A wire network of eight cells at flux 1/6 per square

· · · 1 ·
2 · 3 3 3
4 4 3 3 5
6 6 3 7 ·
· 8 · · ·

Equal digits mark the unit squares of one cell, and thin wires follow the cells' outlines. With f = 1/6 flux quanta per square, bound the lowest eigenvalue λ of (−i d/ds − a)², where a is the vector potential along a wire and junctions are Kirchhoff. In a superconductor, λ sets the Little–Parks shift of Tc.

Bounds are rounded outwards (lower ones down, upper ones up). Percentages come from the printed bounds.

From the picture's lower left corner, the junctions are at A(3, 4), B(4, 4), C(0, 3), D(1, 3), E(2, 3), F(5, 3), G(0, 2), H(2, 2), I(4, 2), J(1, 1), K(2, 1), L(3, 1). A ring of length P whose flux is δ from an integer costs at least (2πδ/P)². Share out each wire's kinetic energy among rings:

cells enclosed | wires | P | flux | level | share | share×level ≥
1 | AB AB′ | 4 | 1/6 | π²/144 | 1/3 | 0.0228
2 | CD CD′ | 4 | 1/6 | π²/144 | 1/3 | 0.0228
5 | FI FI′ | 4 | 1/6 | π²/144 | 1/2 | 0.0342
7 | IL IL′ | 4 | 1/6 | π²/144 | 1/2 | 0.0342
8 | JK JK′ | 4 | 1/6 | π²/144 | 1/3 | 0.0228
2, 4 | CD′ CG DE EH GH | 8 | 1/2 | π²/64 | 1/6 | 0.0257
4, 6 | CD CG DE EH GJ HK JK | 8 | 2/3 | π²/144 | 1/6 | 0.0114
6, 8 | GH GJ HK JK′ | 8 | 1/2 | π²/64 | 1/6 | 0.0257
1, 3, 6 | AB′ AE BF EH FI′ GH GJ IL′ JK KL | 18 | 3/2 | π²/324 | 1/6 | 0.0050
2, 3, 4 | AB AE BF CD′ CG DE FI′ GH HK IL′ KL | 18 | 3/2 | π²/324 | 1/6 | 0.0050
3, 4, 7 | AB AE BF CD CG DE FI′ GH HK IL KL | 16 | 3/2 | π²/256 | 1/6 | 0.0064
3, 5, 6 | AB AE BF EH FI GH GJ IL′ JK KL | 16 | 3/2 | π²/256 | 1/6 | 0.0064
1, 3, 5, 7 | AB′ AE BF EH FI HK IL KL | 14 | 3/2 | π²/196 | 1/3 | 0.0167

No wire's shares may exceed 1 in all, and each wire collects share×level from every ring through it. The phase θ is for later.

wire | cells beside it | ℓ | θ = 2πf∫x dy | share used | cost per probability
AB | 1, 3 | 1 | 0 | 5/6 | 0.0228 + 0.0050 + 0.0064 + 0.0064 = 0.0406
AB′ | 1 | 3 | −π/3 | 5/6 | 0.0228 + 0.0050 + 0.0167 = 0.0445
AE | 3 | 2 | −2π/3 | 1 | 0.0050 + 0.0050 + 0.0064 + 0.0064 + 0.0167 = 0.0395
BF | 3 | 2 | −5π/3 | 1 | 0.0050 + 0.0050 + 0.0064 + 0.0064 + 0.0167 = 0.0395
CD | 2, 4 | 1 | 0 | 2/3 | 0.0228 + 0.0114 + 0.0064 = 0.0406
CD′ | 2 | 3 | −π/3 | 2/3 | 0.0228 + 0.0257 + 0.0050 = 0.0535
CG | 4 | 1 | 0 | 2/3 | 0.0257 + 0.0114 + 0.0050 + 0.0064 = 0.0485
DE | 4 | 1 | 0 | 2/3 | 0.0257 + 0.0114 + 0.0050 + 0.0064 = 0.0485
EH | 3, 4 | 1 | −2π/3 | 1 | 0.0257 + 0.0114 + 0.0050 + 0.0064 + 0.0167 = 0.0652
FI | 5 | 2 | −5π/3 | 1 | 0.0342 + 0.0064 + 0.0167 = 0.0573
FI′ | 3, 5 | 2 | −4π/3 | 1 | 0.0342 + 0.0050 + 0.0050 + 0.0064 = 0.0506
GH | 4, 6 | 2 | 0 | 1 | 0.0257 + 0.0257 + 0.0050 + 0.0050 + 0.0064 + 0.0064 = 0.0742
GJ | 6 | 2 | 0 | 2/3 | 0.0114 + 0.0257 + 0.0050 + 0.0064 = 0.0485
HK | 3, 6 | 1 | −2π/3 | 1 | 0.0114 + 0.0257 + 0.0050 + 0.0064 + 0.0167 = 0.0652
IL | 7 | 2 | −4π/3 | 1 | 0.0342 + 0.0064 + 0.0167 = 0.0573
IL′ | 3, 7 | 2 | −π | 1 | 0.0342 + 0.0050 + 0.0050 + 0.0064 = 0.0506
JK | 6, 8 | 1 | 0 | 5/6 | 0.0228 + 0.0114 + 0.0050 + 0.0064 = 0.0456
JK′ | 8 | 3 | π/3 | 1/2 | 0.0228 + 0.0257 = 0.0485
KL | 3 | 1 | 0 | 1 | 0.0050 + 0.0050 + 0.0064 + 0.0064 + 0.0167 = 0.0395

The cheapest wire bounds the whole, so λ ≥ 0.0395, set by AE, BF and KL. From above, London's trial state has constant modulus. If its phase winds (0, 0, 1, 0, 0, 1, 0, 0) times around the cells, its loop currents 2πj obey Kirchhoff's equations, with lengths as resistances and winding − flux as the source:

4j₁ − j₃ = −1/6
4j₂ − j₄ = −1/6
−j₁ + 12j₃ − j₄ − 2j₅ − j₆ − 2j₇ = 1 − 1
−j₂ − j₃ + 6j₄ − 2j₆ = −1/3
−2j₃ + 4j₅ = −1/6
−j₃ − 2j₄ + 6j₆ − j₈ = 1 − 1/3
−2j₃ + 4j₇ = −1/6
−j₆ + 4j₈ = −1/6

Thus j ≈ (−0.04551, −0.05049, −0.01537, −0.03528, −0.04935, 0.09375, −0.04935, −0.01823), and Σj×(right side) ≈ 0.1097. Times 4π², over the total length 33, this gives λ ≤ 0.1313. The windings (0, 0, 1, 0, 0, 0, 0, 0) give the next-lowest value, 0.1530.

Solving on each wire gives an exact count. The levels below k² number Σ⌊kℓ/π⌋ plus the negative pivots of the Hermitian matrix with diagonal Σ cot kℓ and off-diagonals −Σexp(iθ)/sin kℓ.

Here every kℓ is below π, so only the pivots count.

k | pivots, A to L | count
0.2876 | 5.78, 2.53, 7.62, 5.15, 4.55, 3.07, 3.61, 4.90, 2.71, 4.74, 5.24, 0.0046 | 0
0.2877 | 5.78, 2.52, 7.61, 5.15, 4.55, 3.07, 3.60, 4.90, 2.70, 4.74, 5.24, −0.0018 | 1

The count gives 0.082713 ≤ λ ≤ 0.082772. The rings reach 48% of that upper bound, and London's exceeds it by 59%.

The three methods at this and other fields:

flux f | rings' bound, best shares | λ | London's bound | windings
1/20 | 0.0176 | 0.0340 to 0.0341 | 0.0350 | (0, 0, 0, 0, 0, 0, 0, 0)
1/10 | 0.0231 | 0.0439 to 0.0440 | 0.0504 | (0, 0, 1, 0, 0, 0, 0, 0)
1/6 | 0.0418 | 0.082713 to 0.082772 | 0.132 | (0, 0, 1, 0, 0, 1, 0, 0)
1/5 | 0.0378 | 0.117 to 0.118 | 0.162 | (0, 0, 1, 0, 0, 1, 0, 0)
3/10 | 0.0385 | 0.178 to 0.179 | 0.202 | (0, 0, 2, 1, 0, 1, 0, 0)
2/5 | 0.0345 | 0.190 to 0.191 | 0.249 | (0, 0, 3, 1, 0, 1, 0, 0)
1/2 | 0.0585 | 0.199 to 0.200 | 0.381 | (0, 0, 3, 1, 0, 1, 1, 1)